Diffusion coefficient of an exclusion process whose hops depend on four neighbours

Each site of an infinite chain is empty (0) or holds a particle (1). Strings of adjacent sites change at these rates:
001000 ⇌ 000100: 1 both ways
001001 ⇌ 000101: 1 both ways
001010 ⇌ 000110: 5 both ways
001011 ⇌ 000111: 2 both ways
011000 ⇌ 010100: 5 both ways
011001 ⇌ 010101: 5 both ways
011010 ⇌ 010110: 2 both ways
011011 ⇌ 010111: 3 both ways
101000 ⇌ 100100: 1 both ways
101001 ⇌ 100101: 1 both ways
101010 ⇌ 100110: 5 both ways
101011 ⇌ 100111: 2 both ways
111000 ⇌ 110100: 2 both ways
111001 ⇌ 110101: 2 both ways
111010 ⇌ 110110: 3 both ways
111011 ⇌ 110111: 5 both ways
In equilibrium the sites are independent, and 0, 1 have probabilities 3/4, 1/4. Particles are conserved, so there is no gap: if nothing else is conserved, hydrodynamics predicts that a wave of small wave number k relaxes at the rate Dk². Bound the Green–Kubo coefficient D.

Bounds are rounded outwards (lower ones down, upper ones up). Percentages come from the printed bounds, and the one after “at least” is rounded down.

The density is 1/4, and the particle number's variance per site is χ = 3/16. By the Varadhan–Spohn formula, Dχ is the infimum of ΣPc(d + δG)². The sum is over the forward moves, of probability P, rate c and particle displacement d, and δG is the change in any weighted count G of local patterns. G = 0 gives Dχ ≤ (243/4096) + (81/4096) + (81/4096)(5) + (27/4096)(2) + (81/4096)(5) + (27/4096)(5) + (27/4096)(2) + (9/4096)(3) + (81/4096) + (27/4096) + (27/4096)(5) + (9/4096)(2) + (27/4096)(2) + (9/4096)(2) + (9/4096)(3) + (3/4096)(5) = 1779/4096, so D ≤ 593/256.

Upper bounds. Let N count a pattern, with * for any site. Scaling one count optimally removes b²/A, where b = ΣPc·d·δG and A = ΣPc·δG². For G = N(1*11) − N(11*1), the flux Pc, in units of 1/65536, splits by (d, δG) as (1, −1): 6210, (1, 0): 19149, (1, 1): 2592, (1, 2): 513. The distinct gains from a pattern of up to 5 sites that contains no 0, alone or less its mirror image:
G | b | A | D ≤
N(1*11) | −81/4096 | 0.08047 | 2.291
N(1**11) | 459/65536 | 0.1282 | 2.315
N(1*111) | 135/65536 | 0.02094 | 2.316
N(1*11) − N(11*1) | −81/2048 | 0.1656 | 2.267
N(1**11) − N(11**1) | 459/32768 | 0.1463 | 2.310
N(1*111) − N(111*1) | 135/32768 | 0.03677 | 2.314
Together, N(1*11) − N(11*1) and N(1*111) − N(111*1) have A = [[5427/32768,3483/131072], [3483/131072,9639/262144]] and b = (−81/2048, 135/32768). The weights −A⁻¹b = (0.290, −0.322) remove b·A⁻¹b, and give D ≤ 2.249.

Lower bounds. Take other reversible rates a, of either sign, on the same moves, such that forward minus backward rates in a window equal h(window less its last site) − h(window less its first). Then ΣPa·δG = 0 for every G, and Cauchy–Schwarz gives Dχ ≥ (ΣPad)²/Σ(Pa²/c).
With each rule padded to 6 sites, take a = 6 for 001000→000100, 7 for 001001→000101, 26 for 001010→000110, 10 for 001011→000111, 26 for 011000→010100, 27 for 011001→010101, 29 for 011010→010110, 13 for 011011→010111, 7 for 101000→100100, 8 for 101001→100101, 27 for 101010→100110, 11 for 101011→100111, 10 for 111000→110100, 11 for 111001→110101, 13 for 111010→110110, −3 for 111011→110111. Then h = 6[**1**] + [**1*1] + 20[**11*] − 17[**111] − [*1**1] − 19[*1*1*] + 17[*1*11] + 20[*11**] − 17[*111*] − [1**1*] + [1*1**] + 17[11*1*] − 17[111**], where brackets test a pattern. So Dχ ≥ (639/256)²/(128703/8192), and D ≥ 2.115.

Optimizing over all patterns, or all such rates, within a window:
sites | independent choices of a | D ≥ | D ≤ | seconds
2 | – | – | 2.317 | <0.01
3 | – | – | 2.317 | <0.01
4 | – | – | 2.267 | <0.01
5 | – | – | 2.2479 | 0.01
6 | 4 | 2.115 | 2.2447 | 0.1
7 | – | – | 2.2443 | 0.1
8 | 10 | 2.227 | 2.2441 | 0.7
10 | 32 | 2.2405 | – | 1

So 2.2405 ≤ D ≤ 2.2441, a width of 0.16% of the upper bound. The uncorrelated estimate G = 0 is too high by at least 3.2%. With the same rates at other densities (a on 8 sites, G on 7):
density | bound from G = 0 | D ≥ | D ≤
1/28 | 1.270 | 1.266 | 1.267
1/10 | 1.679 | 1.657 | 1.660
1/2 | 2.813 | 2.612 | 2.678
3/4 | 3.379 | 3.204 | 3.271